A moment hierarchy for spins 3/2 on a trivalent cage of 2 triangles and 6 pentagons

All 12 sites have spin s = 3/2. H = Σ J Sᵢ·Sⱼ over 18 bonds:
J = 1 on the path 1–2–…–12, 1–3, 1–6, 2–8, 4–9, 5–11, 7–12, 10–12
It has 1.7×10⁷ states and 12 site symmetries. Enclose its ground-state energy E₀.

Bounds are rounded outwards (lower ones down, upper ones up). Gaps and percentages come from the printed bounds.

Luttinger–Tisza. As a matrix, J + diag(μ) ⪰ 0 for μ = 1.8 on {1,2,3,10,11,12} and 2.27 on {4…9}. Then H + ½Σ μSᵢ² is a sum of squares, and E₀ ≥ −½Σ μ s(s+1) = −½(6×1.8×3.75 + 6×2.27×3.75) ≥ −45.788. With s² instead, unentangled states have ⟨H⟩ ≥ −27.473.

Or split H into solvable pieces and their symmetry images, and add up the minima. S(A) sums the spins on the sites A:
  0.5 S(1,2,3)² ≥ 0.5×(1/2)×(3/2) = 0.375; likewise S(10,11,12)²
  0.5 S₄·S(3,5) ≥ −0.5×(3/2)×(3 + 1) = −3 [12 images]
Pairs in several pieces get their full J: 2×0.5 = 1 on 1–6, 4–5 (and pairs equivalent by symmetry). Subtract the squares' s(s+1) terms, 3×3.75 = 11.25. So E₀ ≥ 2×0.375 − 12×3 − 11.25 = −46.5.

From above, couple spins of sizes a and b to c (a ⊗ b → c), step by step. In a coupled state Sᵢ acts as gᵢS(A) (projection theorem), with g = 1 at first. Joining A to B adds the energy K times the product S(A)·S(B), where K = Σ J gᵢgⱼ over the bonds between them:
  Align S(1,4) to 3: g = 1/2.
  Align S(2,9) to 3: g = 1/2.
  Align S(5,10) to 3: g = 1/2.
  Align S(6,12) to 3: g = 1/2.
  S(1,4) with S₃, 3 ⊗ 3/2 → 3/2: product (3.75 − 12 − 3.75)/2 = −6, K = 2×1×(1/2) = 1, energy −6; g scales by (12 − 6)/3.75 = 8/5 and −3/5.
  S(2,9) with S₈, 3 ⊗ 3/2 → 3/2: product (3.75 − 12 − 3.75)/2 = −6, K = 2×1×(1/2) = 1, energy −6; g scales by (12 − 6)/3.75 = 8/5 and −3/5.
  S(5,10) with S₁₁, 3 ⊗ 3/2 → 3/2: product (3.75 − 12 − 3.75)/2 = −6, K = 2×1×(1/2) = 1, energy −6; g scales by (12 − 6)/3.75 = 8/5 and −3/5.
  S(1,3,4) with S(5,10,11), 3/2 ⊗ 3/2 → 3: product (12 − 3.75 − 3.75)/2 = 2.25, K = 1×(4/5)×(4/5) = 0.64, energy 1.44; g scales by 1/2 and 1/2.
  S(1,3,4,5,10,11) with S(2,8,9), 3 ⊗ 3/2 → 3/2: product (3.75 − 12 − 3.75)/2 = −6, K = 3×1×(2/5)×(4/5) + 1×(−3/10)×(4/5) = 0.72, energy −4.32; g scales by (12 − 6)/3.75 = 8/5 and −3/5.
  S(1…5,8,9,10,11) with S₇, 3/2 ⊗ 3/2 → 3: product (12 − 3.75 − 3.75)/2 = 2.25, K = 1×(9/25) = 0.36, energy 0.81; g scales by 1/2 and 1/2.
  S(1…5,7…11) with S(6,12), 3 ⊗ 3 → 0: product (0 − 12 − 12)/2 = −12, K = 3×1×(8/25)×(1/2) + 2×1×(1/2)×(1/2) + 1×(−6/25)×(1/2) = 0.86, energy −10.32.
So E₀ ≤ −3×6 + 1.44 − 4.32 + 0.81 − 10.32 = −30.39, with S = 0.

Matrix-product states of spin 0 keeping 10, 30, 100 and 300 multiplets (5 s) certify E₀ ≤ −34.256, −34.909, −35.029 and −35.030. From below, minimize ⟨H⟩ over moments that obey ⟨O†O⟩ ≥ 0 for O in a growing span of operators, and two commutator conditions that any ground state meets. Quadratics are Sᵢ·Sⱼ, Sᵢ×Sⱼ and the symmetric traceless tensors SᵢᵃSⱼᵇ (also with i = j). Gaps are relative to the best trial energy, −35.030:
  the identity and the 12 spins, which is Luttinger–Tisza with the best μ (10 moments, <0.1 s): E₀ ≥ −45.620, gap 30%
  + quadratics on the 18 bonds (84 moments, <0.1 s): E₀ ≥ −37.317, gap 6.5%
  + quadratics on 48 pairs within distance 2 (216 moments, 0.2 s): E₀ ≥ −36.959, gap 5.5%
  + quadratics on all 66 pairs (232 moments, 0.3 s): E₀ ≥ −36.523, gap 4.3%
  + ⟨[H, Sᵢ·Sⱼ×Sₖ]⟩ = 0 (232 moments, 0.3 s): E₀ ≥ −36.508, gap 4.2%
  + ⟨[O†, [H, O]]⟩ ≥ 0 (232 moments, 0.9 s): E₀ ≥ −36.220, gap 3.4%
  + Sᵢ(Sⱼ·Sₖ) and Sᵢ·Sⱼ×Sₖ on connected sites (908 moments, 2 s): E₀ ≥ −35.700, gap 1.9%
So −2.9750 ≤ E₀/12 ≤ −2.9191. Entanglement gains at least −27.473 + 35.03 = 7.557, and the enclosure's width, 0.67, is 8.9% of that.

The quadratics gain 9.097 in reaching −36.523. That bound falls to −37.365 (9% of the gain lost) without Sᵢ·Sⱼ, falls to −43.030 (72% of the gain lost) without Sᵢ×Sⱼ and falls to −36.604 (under 1% of the gain lost) without the tensors.

Uncertified mean ⟨Sᵢ·Sⱼ⟩ in the last relaxation (trial state in brackets), for 57 of the 66 pairs:
  distance 1: −1.42 (−1.41) on 6 pairs like 1–2, −2.57 (−2.55) on 6 pairs like 1–6, −1.97 (−1.88) on 6 pairs like 4–5
  distance 2: 0.59 (0.63) on 12 pairs like 1–4, 1.00 (0.96) on 12 pairs like 1–5, 0.25 (0.04) on 6 pairs like 4–6
  distance 3: −1.25 (−1.30) on 6 pairs like 1–9
  distance 4: 1.56 (1.49) on 3 pairs like 1–10
The pieces' gap of 33% arises as the trial state's unrounded correlations give 0.5 S(1,2,3)² ≈ 1.4 against 0.375 and 0.5 S₄·S(3,5) ≈ −2.21 against −3.

With ⟨H⟩ at most the trial energy, quadratics and commutators certify that in any ground state ⟨Sᵢ·Sⱼ⟩, averaged over the 6 pairs like 1–2, is in [−1.68, −0.98], out of [−3.75, 2.25]. Likewise S(S+1) ≤ 6, so the total spin is at most 2.